A lower bound worked in full for isothiazole (C₃H₃NS), (4e, 4o)

The model geometry is planar Cs, with these bond lengths in Å: C1–C2 1.41; C1–C3 1.36; C2–N 1.31; N–S 1.63; C3–S 1.71; C1–H1 1.07; C2–H2 1.08; C3–H3 1.07. Angles: C3–C1–C2 110°, N–C2–C1 116°, H1–C1–C2 125°, H2–C2–C1 125°, H3–C3–C1 129°. H is the Coulomb Hamiltonian of 4 electrons in the 4 natural orbitals of a ¹A′ CASSCF/cc-pVDZ solution, with 20 inner orbitals (17 a′, 3 a″) kept full.

Orbitals (Cs labels; main atomic weights):
1 (a′): σ(C3–S); S 3p 48%, C3 2p 34%
2 (a″): π(C3–S, C1–C3); C3 2p 51%, C1 2p 27%
3 (a″): π*(C3–S, C1–C3); C3 2p 46%, C1 2p 26%
4 (a′): σ*(C3–S); S 3p 39%, C3 2p 30%

With E_pq = Σ_σ a†_pσ a_qσ, and leaving out the constant energy of the nuclei and inner orbitals, H = Σ h_pq E_pq + ½ Σ (pq|rs)(E_pq E_rs − δ_qr E_ps). The integrals below, rounded to whole millihartrees (mEh), define this finite model, whose lower bounds say nothing about the continuum. Those not related to them by permutation symmetry are zero.
h₁₁ = −1919, h₂₂ = −1498, h₃₃ = −1240, h₄₄ = −1204, h₁₄ = −210, h₂₃ = 224
(11|11) = 567, (22|22) = 384, (33|33) = 447, (44|44) = 583, (11|22) = 368, (11|33) = 398, (11|44) = 554, (22|33) = 401, (22|44) = 378, (33|44) = 425
(12|12) = 22, (13|13) = 18, (14|14) = 141, (23|23) = 108, (24|24) = 14, (34|34) = 27
(11|14) = 75, (11|23) = −89, (12|13) = −15, (12|24) = 8, (12|34) = −21, (13|24) = −13, (13|34) = 19, (14|22) = 73, (14|23) = −78, (14|33) = 101, (14|44) = 99, (22|23) = −66, (23|33) = −98, (23|44) = −107, (24|34) = −12

Enclose its lowest singlet energy E by a trial state and a certificate short enough to check.

Energy bounds are rounded outwards (lower ones down, upper ones up), and floors on eigenvalues and the certificate's constant are rounded down. Gaps come from the printed energies.

The determinant Φ with occupations |2200⟩ has E₀ = 2h₁₁ + 2h₂₂ + (11|11) + (22|22) + 4(11|22) − 2(12|12) = −4455. These orthogonal functions have its spin:
E₃₂²Φ/2, with coupling to Φ (23|23) = 108, lies −2h₂₂ + 2h₃₃ − (22|22) + (33|33) − 4(11|22) + 4(11|33) + 2(12|12) − 2(13|13) = 707 above it
E₄₁²Φ/2, with coupling to Φ (14|14) = 141, lies −2h₁₁ + 2h₄₄ − (11|11) + (44|44) − 4(11|22) + 4(22|44) + 2(12|12) − 2(24|24) = 1502 above it
E₃₂E₄₁Φ, with squared norm 4 and coupling to Φ −2(13|24) + 4(14|23) = −286
E₃₁²E₄₂²Φ/4, with coupling to Φ 0
On Φ and these, H − E₀ has the lower triangle [0; 108, 707; 141, 0, 1502; −286, −270, −270, 5306; 0, 141, 108, −286, 2243]. The coefficients 1, −0.13, −0.09, 0.04, 0.02 give E ≤ −4455 − 39.6663/1.0318 ≤ −4493.44. Full CI, which is numerically exact, gives E ≤ −4494.892, so the correlation energy E₀ − E is 39.892 mEh.

On 4 electrons, H is a sum over pairs of K = (h + h′)/3 + v, where h and h′ act on the pair's two electrons and v is their repulsion. A singlet has on average 3 singlet and 3 triplet pairs. Each costs at least K's lowest eigenvalue for its spin (the D condition). The normalized pair 11 has 2×(−1919)/3 + 567 = −712.3, and 12 has (−1919 − 1498)/3 + 368 ± 22. Here are K's blocks, as rounded lower triangles, each with a floor on its eigenvalues that was proved by exact elimination.
Singlet 11, 14, 22, 23, 33, 44: [−712.3; 7.1, −346.0; 22.0, 11.3, −614.7; −21.2, −34.0, 12.3, −403.7; 18.0, 26.9, 108.0, −33.0, −379.7; 141.0, 41.0, 14.0, −17.0, 27.0, −219.7] ≥ −753.3
Singlet 12, 13, 24, 34: [−749.0; −29.3, −637.0; 11.0, −99.0, −508.7; −91.0, 50.0, −44.3, −362.7] ≥ −772.6
Triplet 12, 13, 24, 34: [−793.0; 0.7, −673.0; 5.0, 57.0, −536.7; 65.0, −12.0, −20.3, −416.7] ≥ −804.2
Triplet 14, 23: [−628.0; −8.0, −619.7] ≥ −632.9
So E ≥ −3×772.6 − 3×804.2 = −4730.4, a gap of 590% of the correlation energy.

Holes give the Q condition. The full shell has the Fock elements F₁₁ = −1919 + 567 + 2×368 − 22 + 2×398 − 18 + 2×554 − 141 = 1107, F₂₂ = −1498 + 384 + 2×368 − 22 + 2×401 − 108 + 2×378 − 14 = 1036, F₃₃ = −1240 + 447 + 2×398 − 18 + 2×401 − 108 + 2×425 − 27 = 1502, F₄₄ = −1204 + 583 + 2×554 − 141 + 2×378 − 14 + 2×425 − 27 = 1911, F₁₄ = 285 and F₂₃ = −305, and the energy tr(h + F) = −305. Its 4 holes have −F for h and the same repulsion, and form 3 singlet and 3 triplet pairs.
Singlet 11, 14, 22, 23, 33, 44: [−171.0; −28.3, −311.0; 22.0, 11.3, −306.7; −21.2, −34.0, 50.4, −337.0; 18.0, 26.9, 108.0, 5.2, −554.3; 141.0, 5.7, 14.0, −17.0, 27.0, −691.0] ≥ −730.1
Singlet 12, 13, 24, 34: [−324.3; −2.3, −453.7; −14.0, −99.0, −590.3; −91.0, 25.0, −17.3, −685.7] ≥ −711.0
Triplet 12, 13, 24, 34: [−368.3; 27.7, −489.7; 30.0, 57.0, −618.3; 65.0, 13.0, 6.7, −739.7] ≥ −751.1
Triplet 14, 23: [−593.0; −8.0, −553.0] ≥ −594.6
So E ≥ −305 − 3×730.1 − 3×751.1 = −4748.6, a gap of 636%.

Subtracting squares first does better. Let γ_pq = ⟨E_pq⟩ and Γ_pq,rs = Σ_στ ⟨a†_pσ a†_qτ a_sτ a_rσ⟩ = Γ_qp,sr = Γ_rs,pq in a real state, so that ⟨H⟩ = Σ h_pq γ_pq + ½ Σ (pr|qs) Γ_pq,rs. ‖B‖² is ⟨B†B⟩ summed over any spin components, P†_pq = a†_p↑a†_q↓ + a†_q↑a†_p↓ (one term if p = q), T†_pq creates a normalized triplet pair, and σ_pq = a†_p σ a_q with Pauli's matrices.
s₁ = ‖P†₂₂ + 0.14P†₃₃ − 0.1P†₁₁ + 0.01P†₄₄‖² = 1.0297 − 0.01γ₁₁ − γ₂₂ − 0.0196γ₃₃ − 0.0001γ₄₄ + 0.005Γ₁₁,₁₁ + 0.5Γ₂₂,₂₂ + 0.0098Γ₃₃,₃₃ + 0.00005Γ₄₄,₄₄ − 0.1Γ₁₁,₂₂ − 0.014Γ₁₁,₃₃ − 0.001Γ₁₁,₄₄ + 0.14Γ₂₂,₃₃ + 0.01Γ₂₂,₄₄ + 0.0014Γ₃₃,₄₄
s₂ = ‖T†₁₄‖² = 3 − 1.5γ₁₁ − 1.5γ₄₄ + 0.5Γ₁₄,₁₄ − 0.5Γ₁₄,₄₁
s₃ = ‖E₂₃ − 0.49E₁₄ + 0.19E₃₂ − 0.14E₄₁‖² = 0.0196γ₁₁ + 0.0361γ₂₂ + γ₃₃ + 0.2401γ₄₄ + 0.2597Γ₁₄,₄₁ + 1.0361Γ₂₃,₃₂ + 0.1372Γ₁₁,₄₄ − 0.4662Γ₁₂,₄₃ − 1.0332Γ₁₃,₄₂ + 0.38Γ₂₂,₃₃
s₄ = ‖P†₁₁ + 0.09P†₂₂ + 0.09P†₄₄ + 0.05P†₃₃‖² = 1.0187 − γ₁₁ − 0.0081γ₂₂ − 0.0025γ₃₃ − 0.0081γ₄₄ + 0.5Γ₁₁,₁₁ + 0.00405Γ₂₂,₂₂ + 0.00125Γ₃₃,₃₃ + 0.00405Γ₄₄,₄₄ + 0.09Γ₁₁,₂₂ + 0.05Γ₁₁,₃₃ + 0.09Γ₁₁,₄₄ + 0.0045Γ₂₂,₃₃ + 0.0081Γ₂₂,₄₄ + 0.0045Γ₃₃,₄₄
s₅ = ‖E₁₄ + 0.09E₄₁ − 0.09E₃₂ + 0.07E₃₃‖² = 0.0081γ₁₁ + 0.0081γ₂₂ + 0.0049γ₃₃ + γ₄₄ − 0.0126γ₂₃ + 1.0081Γ₁₄,₄₁ + 0.0081Γ₂₃,₃₂ + 0.0049Γ₃₃,₃₃ + 0.18Γ₁₁,₄₄ − 0.18Γ₁₂,₄₃ − 0.0162Γ₁₃,₄₂ + 0.1526Γ₁₃,₄₃ − 0.0126Γ₂₃,₃₃
s₆ = ‖E₁₂ − 0.81E₄₃ − 0.22E₁₃‖² = γ₂₂ + 0.7045γ₃₃ − 0.44γ₂₃ + Γ₁₂,₂₁ + 0.0484Γ₁₃,₃₁ + 0.6561Γ₃₄,₄₃ − 0.44Γ₁₂,₃₁ − 1.62Γ₁₃,₂₄ + 0.3564Γ₁₃,₃₄
s₇ = ‖P†₂₂ + 0.4P†₂₃ + 0.11P†₃₃‖² = 1.3321 − 1.16γ₂₂ − 0.1721γ₃₃ − 0.888γ₂₃ + 0.5Γ₂₂,₂₂ + 0.16Γ₂₃,₂₃ + 0.16Γ₂₃,₃₂ + 0.00605Γ₃₃,₃₃ + 0.8Γ₂₂,₂₃ + 0.11Γ₂₂,₃₃ + 0.088Γ₂₃,₃₃
s₈ = ‖E₁₃ − 0.92E₂₄ − 0.18E₂₁‖² = 0.0324γ₁₁ + γ₃₃ + 0.8464γ₄₄ + 0.3312γ₁₄ + 0.0324Γ₁₂,₂₁ + Γ₁₃,₃₁ + 0.8464Γ₂₄,₄₂ − 0.36Γ₁₁,₂₃ + 0.3312Γ₁₂,₂₄ − 1.84Γ₁₄,₃₂
s₉ = ‖σ₁₄ − 0.98σ₂₃ + 0.17σ₃₂ − 0.12σ₄₁‖² = 0.0432γ₁₁ + 0.0867γ₂₂ + 2.8812γ₃₃ + 3γ₄₄ − 2.0288Γ₁₄,₁₄ − 1.0144Γ₁₄,₄₁ − 1.9786Γ₂₃,₂₃ − 0.9893Γ₂₃,₃₂ + 0.72Γ₁₁,₄₄ − 1.1504Γ₁₂,₃₄ − 0.5752Γ₁₂,₄₃ + 4.0016Γ₁₃,₂₄ + 2.0008Γ₁₃,₄₂ + 0.9996Γ₂₂,₃₃
s₁₀ = ‖E₂₄ + 0.82E₁₃ − 0.53E₂₁‖² = 0.2809γ₁₁ + 0.6724γ₃₃ + γ₄₄ − 1.06γ₁₄ + 0.2809Γ₁₂,₂₁ + 0.6724Γ₁₃,₃₁ + Γ₂₄,₄₂ − 0.8692Γ₁₁,₂₃ − 1.06Γ₁₂,₂₄ + 1.64Γ₁₄,₃₂

In ⟨H⟩ − 10s₁ − 116s₂ − 184s₃ − 239s₄ − 307s₅ − 66.8s₆ − 56s₇ − 59.8s₈ − 19s₉ − 5.4s₁₀, these coefficients change:
constant: −1.0297×10 − 3×116 − 1.0187×239 − 1.3321×56 ≥ −676.37
γ₁₁: −1919 + 0.01×10 + 1.5×116 − 0.0196×184 + 239 − 0.0081×307 − 0.0324×59.8 − 0.0432×19 − 0.2809×5.4 ≈ −1516.27
γ₂₂: −1498 + 10 − 0.0361×184 + 0.0081×239 − 0.0081×307 − 66.8 + 1.16×56 − 0.0867×19 ≈ −1498.68
γ₃₃: −1240 + 0.0196×10 − 184 + 0.0025×239 − 0.0049×307 − 0.7045×66.8 + 0.1721×56 − 59.8 − 2.8812×19 − 0.6724×5.4 ≈ −1580.31
γ₄₄: −1204 + 0.0001×10 + 1.5×116 − 0.2401×184 + 0.0081×239 − 307 − 0.8464×59.8 − 3×19 − 5.4 ≈ −1492.26
γ₁₄: −420 − 0.3312×59.8 + 1.06×5.4 ≈ −434.08
γ₂₃: 448 + 0.0126×307 + 0.44×66.8 + 0.888×56 ≈ 530.99
Γ₁₁,₁₁: 283.5 − 0.005×10 − 0.5×239 = 163.95
Γ₁₂,₂₁: 22 − 66.8 − 0.0324×59.8 − 0.2809×5.4 ≈ −48.25
Γ₁₃,₃₁: 18 − 0.0484×66.8 − 59.8 − 0.6724×5.4 ≈ −48.66
Γ₁₄,₁₄: 554 − 0.5×116 + 2.0288×19 ≈ 534.55
Γ₁₄,₄₁: 141 + 0.5×116 − 0.2597×184 − 1.0081×307 + 1.0144×19 ≈ −139
Γ₂₂,₂₂: 192 − 0.5×10 − 0.00405×239 − 0.5×56 ≈ 158.03
Γ₂₃,₂₃: 401 − 0.16×56 + 1.9786×19 ≈ 429.63
Γ₂₃,₃₂: 108 − 1.0361×184 − 0.0081×307 − 0.16×56 + 0.9893×19 ≈ −75.29
Γ₂₄,₄₂: 14 − 0.8464×59.8 − 5.4 ≈ −42.01
Γ₃₃,₃₃: 223.5 − 0.0098×10 − 0.00125×239 − 0.0049×307 − 0.00605×56 ≈ 221.26
Γ₃₄,₄₃: 27 − 0.6561×66.8 ≈ −16.83
Γ₄₄,₄₄: 291.5 − 0.00005×10 − 0.00405×239 ≈ 290.53
Γ₁₁,₂₂: 22 + 0.1×10 − 0.09×239 = 1.49
Γ₁₁,₂₃: −30 + 0.36×59.8 + 0.8692×5.4 ≈ −3.78
Γ₁₁,₃₃: 18 + 0.014×10 − 0.05×239 = 6.19
Γ₁₁,₄₄: 141 + 0.001×10 − 0.1372×184 − 0.09×239 − 0.18×307 − 0.72×19 ≈ 25.32
Γ₁₂,₂₄: 16 − 0.3312×59.8 + 1.06×5.4 ≈ 1.92
Γ₁₂,₃₁: −30 + 0.44×66.8 ≈ −0.61
Γ₁₂,₃₄: −26 + 1.1504×19 ≈ −4.14
Γ₁₂,₄₃: −156 + 0.4662×184 + 0.18×307 + 0.5752×19 ≈ −4.03
Γ₁₃,₂₄: −42 + 1.62×66.8 − 4.0016×19 ≈ −9.81
Γ₁₃,₃₄: 38 − 0.3564×66.8 ≈ 14.19
Γ₁₃,₄₂: −156 + 1.0332×184 + 0.0162×307 − 2.0008×19 ≈ 1.07
Γ₁₃,₄₃: 202 − 0.1526×307 ≈ 155.15
Γ₁₄,₃₂: −26 + 1.84×59.8 − 1.64×5.4 ≈ 75.18
Γ₂₂,₂₃: −132 − 0.8×56 = −176.8
Γ₂₂,₃₃: 108 − 0.14×10 − 0.38×184 − 0.0045×239 − 0.11×56 − 0.9996×19 ≈ 10.45
Γ₂₂,₄₄: 14 − 0.01×10 − 0.0081×239 ≈ 11.96
Γ₂₃,₃₃: −196 + 0.0126×307 − 0.088×56 ≈ −197.06
Γ₃₃,₄₄: 27 − 0.0014×10 − 0.0045×239 ≈ 25.91
Sharing each, unrounded, among its equal moments gives new integrals, and a new K.
Singlet 11, 14, 22, 23, 33, 44: [−682.95; 3.75, −607.29; 1.49, 11.31, −683.06; −2.67, 16.59, 0.14, −671.99; 6.19, 26.87, 10.45, −14.19, −611.02; 25.32, 37.69, 11.96, −16.97, 25.91, −413.77] ≥ −685.53
Singlet 12, 13, 24, 34: [−685.24; −0.81, −682.86; 1.61, −4.37, −660.99; −4.09, 12.33, −30.50, −616.02] ≥ −685.50
Triplet 12, 13, 24, 34: [−588.73; −0.20, −585.53; 0.31, −5.44, −576.96; −0.06, 1.87, −6.50, −582.36] ≥ −588.75
Triplet 14, 23: [−329.30; −58.59, −521.40] ≥ −537.87
So E ≥ −676.37 − 3×685.53 − 3×588.75 = −4499.21, a gap of 11%, and with the short trial state −4499.21 ≤ E ≤ −4493.44.

What each square buys, with the weights optimized afresh each time:
square | E ≥ with those up to it | E ≥ with all but it
s₁ | −4682.4 | −4502.0
s₂ | −4639.0 | −4577.1
s₃ | −4605.5 | −4562.5
s₄ | −4576.5 | −4574.9
s₅ | −4560.4 | −4528.4
s₆ | −4549.9 | −4543.1
s₇ | −4524.3 | −4529.8
s₈ | −4512.4 | −4519.7
s₉ | −4501.0 | −4508.2
s₁₀ | −4499.1 | −4501.0

A semidefinite program over all squares of aa, a†a† and a†a (DQG) certifies −4496.013 (a gap of 2.8%, in 0.02 s). Adding T1 and T2′, the sums of two squares of cubic operators whose three-electron terms cancel, gives −4494.966 (a gap of 0.19%, in 0.04 s).